Twelve impenetrable particles of unequal masses

Point particles of masses 3, 1, 4, 2, 4, 2, 1, 3, 4, 2, 4 and 6 keep that order in a hard box of length 1. H = −Σ(1/mᵢ)∂ᵢ², and ψ vanishes at every contact, so this is a billiard in a 12-simplex. Bound its ground energy E, in units of π².

Bounds are rounded outwards (lower ones down, upper ones up). Percentages come from the printed bounds.

Equal masses m are free fermions with E = 650/m, and adding mass lowers E, so 325/3 ≤ E ≤ 650.

Let s₀, …, s₁₂ be the gaps. Their product φ is positive, and its local energy Hφ/φ, whose minimum is a lower bound (Barta), is 2/(3s₀s₁) + 2/(s₁s₂) + 1/(2s₂s₃) + 1/(s₃s₄) + 1/(2s₄s₅) + 1/(s₅s₆) + 2/(s₆s₇) + 2/(3s₇s₈) + 1/(2s₈s₉) + 1/(s₉s₁₀) + 1/(2s₁₀s₁₁) + 1/(3s₁₁s₁₂). Apply AM–GM with the weights (5, 8, 3, 6, 3, 5, 8, 4, 4, 6, 4, 5)/61. The resulting monomial is least at s = (5, 13, 11, 9, 9, 8, 13, 12, 8, 10, 10, 9, 5)/122, so π²E ≥ 8×61³/(5¹⁰·8³²·9²⁷·10²⁵·11¹¹·12³⁴·13²⁶·15⁵·16⁸·30⁵)^(1/61), or E ≥ 160.2.

Dropping the kinetic energy of every (k + 1)-th particle turns it into a wall that may stand anywhere. A block between walls costs e/length², and by Hölder the blocks together cost at least (Σ∛e)³. Unequal blocks are triangles and tetrahedra, certified by finite elements. Their e and all cube roots are rounded down.

k | frozen particles | blocks' masses and e | cost
1 | 1, 3, 5, 7, 9, 11 | (1) 1; (2) 1/2; (2) 1/2; (3) 1/3; (2) 1/2; (6) 1/6 | (1 + 0.793 + 0.793 + 0.693 + 0.793 + 0.550)³ ≥ 98.73
1 | 2, 4, 6, 8, 10, 12 | (3) 1/3; (4) 1/4; (4) 1/4; (1) 1; (4) 1/4; (4) 1/4 | (0.693 + 0.629 + 0.629 + 1 + 0.629 + 0.629)³ ≥ 74.56
2 | 1, 4, 7, 10 | (1, 4) 2.812; (4, 2) 1.821; (3, 4) 1.450; (4, 6) 1.031 | (1.411 + 1.221 + 1.131 + 1.010)³ ≥ 108.7
2 | 2, 5, 8, 11 | (3) 1/3; (4, 2) 1.821; (2, 1) 3.643; (4, 2) 1.821; (6) 1/6 | (0.693 + 1.221 + 1.538 + 1.221 + 0.550)³ ≥ 142.4
2 | 3, 6, 9, 12 | (3, 1) 3.111; (2, 4) 1.821; (1, 3) 3.111; (2, 4) 1.821 | (1.459 + 1.221 + 1.459 + 1.221)³ ≥ 153.9
3 | 1, 5, 9 | (1, 4, 2) 7.895; (2, 1, 3) 7.924; (2, 4, 6) 4.058 | (1.991 + 1.993 + 1.595)³ ≥ 173.6
3 | 2, 6, 10 | (3) 1/3; (4, 2, 4) 4.446; (1, 3, 4) 6.752; (4, 6) 1.031 | (0.693 + 1.644 + 1.890 + 1.010)³ ≥ 143.6
3 | 3, 7, 11 | (3, 1) 3.111; (2, 4, 2) 5.861; (3, 4, 2) 5.043; (6) 1/6 | (1.459 + 1.802 + 1.714 + 0.550)³ ≥ 168.6
3 | 4, 8, 12 | (3, 1, 4) 6.515; (4, 2, 1) 7.518; (4, 2, 4) 4.446 | (1.867 + 1.958 + 1.644)³ ≥ 163.5

Each particle moves in k of its k + 1 rows, so E ≥ 98.73 + 74.56 ≥ 173.2, E ≥ (108.7 + 142.4 + 153.9)/2 ≥ 202.5 and E ≥ (173.6 + 143.6 + 168.6 + 163.5)/3 ≥ 216.4. From above, try Πsᵃ, with a power a for each gap.

gap | adjacent Σ1/m | a | Σ(1/m)/(2a − 1) | mean s
s₀ | 1/3 | 5/4 | 2/9 | 3.5/51.5 = 0.068
s₁ | 1/3 + 1 = 4/3 | 7/4 | 8/15 | 4.5/51.5 = 0.087
s₂ | 1 + 1/4 = 5/4 | 7/4 | 1/2 | 4.5/51.5 = 0.087
s₃ | 1/4 + 1/2 = 3/4 | 3/2 | 3/8 | 4/51.5 = 0.078
s₄ | 1/2 + 1/4 = 3/4 | 3/2 | 3/8 | 4/51.5 = 0.078
s₅ | 1/4 + 1/2 = 3/4 | 3/2 | 3/8 | 4/51.5 = 0.078
s₆ | 1/2 + 1 = 3/2 | 7/4 | 3/5 | 4.5/51.5 = 0.087
s₇ | 1 + 1/3 = 4/3 | 7/4 | 8/15 | 4.5/51.5 = 0.087
s₈ | 1/3 + 1/4 = 7/12 | 5/4 | 7/18 | 3.5/51.5 = 0.068
s₉ | 1/4 + 1/2 = 3/4 | 3/2 | 3/8 | 4/51.5 = 0.078
s₁₀ | 1/2 + 1/4 = 3/4 | 3/2 | 3/8 | 4/51.5 = 0.078
s₁₁ | 1/4 + 1/6 = 5/12 | 5/4 | 5/18 | 3.5/51.5 = 0.068
s₁₂ | 1/6 | 1 | 1/6 | 3/51.5 = 0.058

With Σ(2a + 1) = 51.5 and the fourth column's sum, Dirichlet's integral gives π²E ≤ 50.5×49.5×(367/72)/4. A polynomial factor improves on it:

degree | terms | E ≤ | excess over 216.4 | time
0 | 1 | 322.8 | 49% | 10 ms
1 | 13 | 315.9 | 46% | 10 ms
2 | 91 | 294.5 | 36% | 30 ms
3 | 455 | 287.1 | 33% | 0.6 s

So 216.4 ≤ E ≤ 287.1, where the lower bound is that of k = 3. The last trial state has the mean gaps (0.060, 0.092, 0.090, 0.077, 0.077, 0.078, 0.097, 0.093, 0.071, 0.077, 0.076, 0.063, 0.049).